Exact dimer ground states of a spin-(½, ½, 1, 1) chain with two dimers per cell

Each cell n ∈ ℤ has spins aₙ, bₙ, cₙ and dₙ of lengths ½, ½, 1 and 1 (ħ = 1), in that order. With Tₙ = aₙ + bₙ and Uₙ = cₙ + dₙ,

H = D + λV, D = Σₙ [0.5 Tₙ² + 0.5 Uₙ²], V = Σₙ [bₙ·Tₙ₊₁ + dₙ·Tₙ₊₁ + aₙ·Uₙ + bₙ·Uₙ].

Singlets on these dimers have energy 0. Bracket the range −λ₋ ≤ λ ≤ λ₊ in which no state is lower.

Bounds are rounded outwards (lower ones down, upper ones up), but values after ≈ are rounded to the nearest. Percentages come from the printed bounds.

If C is a spin, or a sum of spins, outside a dimer of total spin T, and has length at most ℓ, then −r T²/2 ≤ C·T ≤ ℓ T²/2, with r = 1 for ℓ = ½ and ℓ + 1 otherwise, the triplet being the worst case. H ≥ 0 as long as each dimer's term in D pays for its terms in λV.

For λ > 0, the terms of V, grouped by dimer, obey (bₙ₋₁ + dₙ₋₁)·Tₙ ≥ −(5/2) Tₙ²/2 and (aₙ + bₙ)·Uₙ ≥ −2 Uₙ²/2, so λ₊ ≥ 2/5. H is also the sum of the translates of

0.07 T₂² + 0.43 T₃² + 0.5 U₂² + λ[b₂·T₃ + 0.12 d₁·T₂ + 0.88 d₂·T₃ + a₂·U₂ + b₂·U₂],

which on d₁…b₃ first turns negative at |λ| = 0.5732 for total spin 0, 0.5436 for 1, 0.6010 for 2 and 1.3594 for 3 (and no sooner for any other), so λ₊ ≥ 0.543.

Any state with ⟨λV⟩ < 0 wins once |λ| > ⟨D⟩/|⟨V⟩|. Trial states that gained little or nothing are left out. As a product state that repeats every two cells, couple c₁ + a₂ (spin 3/2) with d₁ to total spin ½, pointing down, so that ⟨c₁·d₁⟩ = −5/3, ⟨d₁·a₂⟩ = −5/6, ⟨cᶻ₁⟩ = −5/9, ⟨aᶻ₂⟩ = −5/18 and ⟨dᶻ₁⟩ = 1/3; likewise c₂ + a₃ with d₂, pointing up; point b₁ up and b₂ down. Per cell this has ⟨D⟩ = 11/9 and ⟨V⟩ = −253/162, so λ₊ ≤ 18/23 ≈ 0.7826. The best state of a finite run, with singlets elsewhere, gives λ₊ ≤ 0.7753 on c₁…d₂ (total spin 0), 0.7081 on c₁…b₃ (0) and 0.6632 on a₁…b₃ (0). Matrix-product states of bond dimension χ give λ₊ ≤ 1.2600/2.1113 ≤ 0.5968 (χ = 8), 1.1419/1.9343 ≤ 0.5904 (χ = 16) and 1.1362/1.9274 ≤ 0.5895 (χ = 32). The shares printed above for d₁…b₃ are rounded, so its optimized bound below is higher. Sharing each term among its copies in a cluster, equally or optimally, gives these lower bounds on λ₊:

best cluster tried of each length | equal shares | optimized | short of 0.5895 by | time
a₁…b₂ | 0.468 | 0.527 | 11% | 0.03 s
d₁…b₃ | 0.495 | 0.544 | 7.7% | 0.08 s
c₁…b₃ | 0.461 | 0.546 | 7.4% | 0.1 s
b₁…b₃ | 0.511 | 0.569 | 3.5% | 0.6 s
a₁…b₃ | 0.494 | 0.574 | 2.6% | 3 s

So 0.574 ≤ λ₊ ≤ 0.5895. The lower bound comes from the row a₁…b₃, and the upper from the state with χ = 32, by separate certificates that are not printed.

For λ < 0, the terms of −V, grouped by dimer, obey −(bₙ₋₁ + dₙ₋₁)·Tₙ ≥ −(3/2) Tₙ²/2 and −(aₙ + bₙ)·Uₙ ≥ −Uₙ²/2, so λ₋ ≥ 2/3.

As a product state that repeats every cell, couple d₁ + a₂ (spin 3/2) with c₁ to total spin ½, pointing up, so that ⟨c₁·d₁⟩ = −5/3, ⟨c₁·a₂⟩ = −5/6, ⟨dᶻ₁⟩ = 5/9, ⟨aᶻ₂⟩ = 5/18 and ⟨cᶻ₁⟩ = −1/3; point b₁ up. Per cell this has ⟨D⟩ = 11/9 and ⟨V⟩ = 217/162, so λ₋ ≤ 198/217 ≈ 0.9124. Matrix-product states give λ₋ ≤ 2.1925/2.4216 ≤ 0.9054 (χ = 4), 1.3332/1.5788 ≤ 0.8445 (χ = 8) and 1.3141/1.5609 ≤ 0.8419 (χ = 16). Clusters give these lower bounds on λ₋:

best cluster tried of each length | equal shares | optimized | short of 0.8419 by | time
a₁…b₂ | 0.623 | 0.825 | 2.0% | 0.03 s
d₁…b₃ | 0.789 | 0.825 | 2.0% | 0.05 s
c₁…b₃ | 0.709 | 0.828 | 1.7% | 0.2 s
b₁…b₃ | 0.784 | 0.829 | 1.5% | 0.8 s
a₁…b₃ | 0.695 | 0.8348 | 0.84% | 3 s

So 0.8348 ≤ λ₋ ≤ 0.8419. The lower bound comes from the row a₁…b₃, and the upper from the state with χ = 16, by separate certificates that are not printed.